A spin glass with local fields on the honeycomb lattice, repeating every 18 sites

The infinite honeycomb lattice consists of the integer points (x, y) with x − y not divisible by 3, with metric R² = x² + xy + y². Spins σ = ±1 have H = −Σ J σσ′ − Σ η σ, with bonds on the pairs at R² = 1. The couplings have periods (3,3) and (−3,6). A cell's sites are a (1,0), b (0,1), c (2,1), d (0,2), e (1,2), f (3,2), g (−1,3), h (1,3), i (2,3), j (−1,4), k (0,4), l (2,4), m (−2,5), n (0,5), o (1,5), p (−1,6), q (1,6), r (0,7). Two letters name a bond, which may cross into the next cell. Unless listed, J = 1 and η = 0.

Sample 1: J = −1 on dg, hi; η = −1 on c, g; η = 1 on m, n, o; η = −2 on i.
Sample 2: J = −1 on cp, hi, hk, jk, oq; η = −1 on b; η = 1 on a, n, p; η = 2 on k.
Sample 3: J = −1 on np; η = −1 on a; η = 1 on g, m, r; η = −2 on b, e, p, q; η = 2 on h, l.
Sample 4: J = −1 on bd, fr, il, jk, jm, np; η = −1 on f, h; η = 1 on k; η = −2 on d; η = 2 on n.

Bound each sample's ground-state energy per cell, E₀, over all configurations of the infinite lattice.

Per cell, E = −S + 2W, where S is the sum of the strengths |J| and |η|, and W is that sum over the broken (positive) terms. A loop with a negative product of J, or a path [a…b] with a negative product of J and its two end fields, must break one of these terms. If such loops and paths are weighted so that those through each term add to at most its strength, their total weight is at most W. Those tried here repeat no letter, paths have at most 6 terms, and loops must close in the infinite lattice.

Sample 1 has S = 34. Its shortest candidates have 4 terms ([cpn], [gjm], [gqo], [ifm], [ilo]), and the best weights give W ≥ 3. Breaking cp, m, o in every cell (a single letter is a field) would pay for these, but gives [cehi] no break. Allowing up to 5, 6 terms (14, 26 candidates) gives 7/2, 5.
The certificate puts weight 1 on [cpn]; 1/2 on [gqo], [ilo], [ifm], bdgqol, cehifr, dehkjg, [gjkhi], [ilbam]. So E₀ ≥ −34 + 2·5 = −24.
Setting σ = −1 on the whole cell breaks dg, hi, m, n, o, so W = 5 and E₀ = −24. The shortest loops and paths proved 60% of W. A ground state can break terms with spare strength only at zero density, and here these are ab, am, ap, bd, ce, cr, de, fm, fr, jm, kn, no, qr.

Sample 2 has S = 33. Its shortest candidate has 3 terms ([ab]), and the best weights give W ≥ 1. Breaking ab in every cell would pay for it, but gives [amjk] no break. Allowing up to 4, 5, 6 terms (2, 5, 15 candidates) gives 1, 2, 4.
The certificate puts weight 1 on [bap], [amjk], bdgqol, cehifr. So E₀ ≥ −33 + 2·4 = −25.
Setting σ = +1 only on k, n, o, p breaks ap, hi, lo, a, so W = 4 and E₀ = −25. The shortest loops and paths proved 25% of W. Strength is spare on cp, de, fm, gj, hk, il, kn, no, np, qr, k, n.

Sample 3 has S = 43. Its shortest candidates have 3 terms ([am], [bl], [eh], [gq], [qr]), and the best weights give W ≥ 5. Breaking am, bl, eh, gq, qr in every cell would pay for these, but gives [bdg] no break. Allowing up to 4, 5, 6 terms (13, 26, 71 candidates) gives 6, 6, 7.
The certificate puts weight 1 on [am], [bl], [eh], [bdg], [loq], [pcr], [hifrq]. So E₀ ≥ −43 + 2·7 = −29.
Setting σ = −1 only on a, b, c, d, e, p breaks am, bl, cr, dg, eh, q, so W = 7 and E₀ = −29. The shortest loops and paths proved 71% of W. Strength is spare on ab, ap, ce, de, fm, gj, gq, hk, il, jk, jm, kn, no, np, e, p.

Sample 4 has S = 34. Its shortest candidate has 3 terms ([hk]), and the best weights give W ≥ 1. Breaking hk in every cell would pay for it, but gives [fmjk] no break. Allowing up to 4, 5, 6 terms (2, 5, 25 candidates) gives 1, 2, 5.
The certificate puts weight 1 on [hk]; 1/2 on amjknp, abdecp, ablifm, bdgqol, cehifr, [dgqon], [frcpn], [fmjkn]. So E₀ ≥ −34 + 2·5 = −24.
Setting σ = +1 only on b, k, l, n, o breaks ab, fr, hk, jm, oq, so W = 5 and E₀ = −24. The shortest loops and paths proved 20% of W. Strength is spare on de, eh, gj, hi, il, lo, no, qr, d, n.

All this took 0.2 s.